Ising chain of four spins with a staggered mode

With Pauli matrices X, Y, Z, and no cut-off on the quanta, whose energy is the unit,
H = h + a†a + gV(a + a†), g = 0.4,
h = X₁ + X₂ + X₃ + X₄ − 0.5(Z₁Z₂ + Z₂Z₃ + Z₃Z₄),
V = Z₁ − Z₂ + Z₃ − Z₄.
Enclose the lowest energy E.

Bounds are rounded outwards (lower ones down, upper ones up). Gaps come from the printed numbers.

h has the lowest level −4.1884. With |A|² = A†A, dropping |a + gV|² leaves h − 0.16V² ≥ −4.735, where
V² = 4 − 2(Z₁Z₂ − Z₁Z₃ + Z₁Z₄ + Z₂Z₃ − Z₂Z₄ + Z₃Z₄).
The bound ignores the commutators
C = [h, V] = −2i(Y₁ − Y₂ + Y₃ − Y₄),
D = [V, C] = −4(X₁ + X₂ + X₃ + X₄),
C†C = 16 − 8(Y₁Y₂ − Y₁Y₃ + Y₁Y₄ + Y₂Y₃ − Y₂Y₄ + Y₃Y₄).

Eigenstates have ⟨[H, Va]⟩ = ⟨(C − V)a − gV²⟩ = 0. Adding cg times this and its adjoint turns the square into |a + g(1 − c)V − gcC|², and leaves h − g²[(1 + c²)V² − c(1 − c)D + c²C†C]. Its lowest level, a lower bound on E for any c, is at least −4.540 at c = 0.1, −4.485 at 0.15, −4.458 at 0.2, −4.460 at 0.25 and −4.493 at 0.3 (near the best of eleven values tried, 8 ms in all). For c = 0.2 the operator is
h − 0.1664V² + 0.0256D − 0.0064C†C = −0.768 + 0.8976(X₁ + X₂ + X₃ + X₄) + 0.0512(Y₁Y₂ − Y₁Y₃ + Y₁Y₄ + Y₂Y₃ − Y₂Y₄ + Y₃Y₄) − 0.1672(Z₁Z₂ + Z₂Z₃ + Z₃Z₄) − 0.3328(Z₁Z₃ − Z₁Z₄ + Z₂Z₄).

The adiabatic bound works with the coordinate q = (a + a†)/2 instead. The zero-point energy of an oscillator of frequency κ gives a†a ≥ (1 − κ²)q² − (1 − κ)/2, and what is left can be minimized at each q. The lowest level of h + 0.8qV is concave in q, so it lies above its chords, and its slope is at most 3.2 in size. At q = 0, ±0.25, …, ±2 it is at least −4.189, −4.23, −4.355, −4.56, −4.844, −5.202, −5.629, −6.118, −6.66. With κ = 0.55 the worst piece is −4.189 − 0.164q + 0.6975q² − 0.225, at q ≈ 0.118, so E ≥ −4.424. A finer and wider grid gives −4.405 at κ = 0.6, and a coherent state at q = 0 gives E ≤ −4.188.

Ritz gives −4.310 with 1 quantum, −4.3355 with 2, −4.34434 with 4 and −4.3448649 with 8. From below, E ≥ x if every 16×16 pivot Fₙ = h + n − x − (n + 1)g²VFₙ₊₁⁻¹V is positive, where a completed square shows Fₙ ≥ n/2 for large n. With that and Ritz at 22 quanta, E is in [−4.3448656, −4.3448655] (30 ms). Relative to the shift from h's level (≈ 0.156) the gaps are 250% (square), 73% (commutator) and 39% (adiabatic).

uncertified means | h | V² | D | C†C
lowest level at c = 0 | −4.05 | 4.27 | 15.65 | 14.56
at c = 0.2 | −4.09 | 4.01 | 15.59 | 15.43
Ritz state, with ⟨a†a⟩ ≈ 0.10 | −4.02 | 3.51 | 14.99 | 20.39

As g varies, with the lower bounds on the left:
g | square | commutator (c) | adiabatic (κ) | E | coherent state
0.1 | −4.217 | −4.202 (0.2) | −4.204 (0.97) | [−4.197, −4.196] | −4.188
0.2 | −4.305 | −4.244 (0.2) | −4.239 (0.9) | [−4.221, −4.220] | −4.188
0.3 | −4.467 | −4.321 (0.2) | −4.307 (0.8) | [−4.266, −4.265] | −4.188
0.4 | −4.735 | −4.458 (0.2) | −4.405 (0.6) | [−4.345, −4.344] | −4.188
0.6 | −6.010 | −5.556 (0.2) | −5.701 (0.05) | [−5.300, −5.299] | −5.213
0.8 | −9.465 | −9.330 (0.05) | −9.699 (0.05) | [−9.215, −9.214] | −9.199